Diamagnetism and the Landau bound combined

(a) A particle in the plane has H = Π² + V, where Π = p − A and ħ = 2m = 1. The field curl A is B = 9r/2 + 2, and V = 3r⁴. Enclose its lowest energy E₀ over all angular momenta.
(b) As in (a), with B = 9r/2 + 8.

Bounds are rounded outwards (lower ones down, upper ones up). Gaps and percentages come from the rounded numbers as printed.

(a) As [Π₁, Π₂] = iB, Π² − B is a square. By the diamagnetic inequality also Π² ≥ div W − W² for any radial field W, with div W = W′ + W/r. Mixing them in shares θ and 1 − θ gives H ≥ U = V + θB + (1 − θ)(div W − W²).

θ = 1 has U = 3r⁴ + 9r/2 + 2, and so E₀ ≥ 2.

θ = 0 with W = r²/2 + 3r/2 has
  U = 3r⁴ + (−r⁴/4 − 3r³/2 − 9r²/4 + 3r/2 + 3) = 11r⁴/4 − 3r³/2 − 9r²/4 + 3r/2 + 3
  U − 3 = 11r⁴/4 − 3r³/2 − 9r²/4 + 3r/2 = r(r − 2/3)²(11r/4 + 7/6) + r(r − 23/24)² + 109r/1728 ≥ 0
so E₀ ≥ 3.

θ = 2/3 with W = 17r/5 + 1/5 has
  U = 3r⁴ + (2/3)(9r/2 + 2) + (1/3)(−289r²/25 − 34r/25 + 169/25 + 1/(5r)) = 3r⁴ − 289r²/75 + 191r/75 + 269/75 + 1/(15r)
  r(U − 25/6) = 3r⁵ − 289r³/75 + 191r²/75 − 29r/50 + 1/15 = (r − 1/2)²[3r(r − 1/4)² + (9/2)(r − 1/5)² + 11r/1200 + 1/75] + 17r/1200 + 11/600 ≥ 0
so E₀ ≥ 25/6 > 4.166.

Upper bound. Take A azimuthal, of size 3r²/2 + r. Radial states see the potential 21r⁴/4 + 3r³ + r². The state ψ = e^(−a²r²/2) has ⟨rⁿ⁺²⟩/⟨rⁿ⟩ = (n + 2)/(2a²) and ⟨r⟩ = √π/(2a), and kinetic energy a². So ⟨H⟩ = a² + 21/(2a⁴) + 9√π/(4a³) + 1/a², which has a minimum near a = 1.81, and a = 7/4 gives E₀ ≤ 49/16 + 384/343 + 144√π/343 + 16/49 < 5.253.

So 4.166 ≤ E₀ ≤ 5.253, a gap of 23% of ⟨Π²⟩ (4.64). Numerically (uncertified) E₀ ≈ 5.1870. On the same scale the lower bounds 2.000, 3.000 and 4.166 miss it by 69%, 47% and 22%, and the upper by 1.4%.

(b) θ = 1 has U = 3r⁴ + 9r/2 + 8, and so E₀ ≥ 8.

θ = 0 with W = 2r has
  U = 3r⁴ + (4 − 4r²) = 3r⁴ − 4r² + 4
  U − 8/3 = 3r⁴ − 4r² + 4/3 = 3(r² − 2/3)² ≥ 0
so E₀ ≥ 8/3 > 2.666.

θ = 9/10 with W = 27r/4 + 1/2 has
  U = 3r⁴ + (9/10)(9r/2 + 8) + (1/10)(−729r²/16 − 27r/4 + 53/4 + 1/(2r)) = 3r⁴ − 729r²/160 + 27r/8 + 341/40 + 1/(20r)
  r(U − 37/4) = 3r⁵ − 729r³/160 + 27r²/8 − 29r/40 + 1/20 = (r − 1/6)²[3r(r − 1/2)² + 4(r − 21/32)² + 99/1280] + 31r³/160 + 17r²/360 ≥ 0
so E₀ ≥ 37/4 = 9.25.

Upper bound. Take A azimuthal, of size 3r²/2 + 4r. Radial states see the potential 21r⁴/4 + 12r³ + 16r². The state ψ = e^(−a²r²/2) has ⟨rⁿ⁺²⟩/⟨rⁿ⟩ = (n + 2)/(2a²) and ⟨r⟩ = √π/(2a), and kinetic energy a². So ⟨H⟩ = a² + 21/(2a⁴) + 9√π/a³ + 16/a², which has a minimum near a = 2.34, and a = 7/3 gives E₀ ≤ 49/9 + 243/686 + 243√π/343 + 144/49 < 9.994.

So 9.250 ≤ E₀ ≤ 9.994, a gap of 7.6% of ⟨Π²⟩ (9.78). Numerically (uncertified) E₀ ≈ 9.9792. On the same scale the lower bounds 8.000, 2.666 and 9.250 miss it by 20%, 75% and 7.5%, and the upper by 0.15%.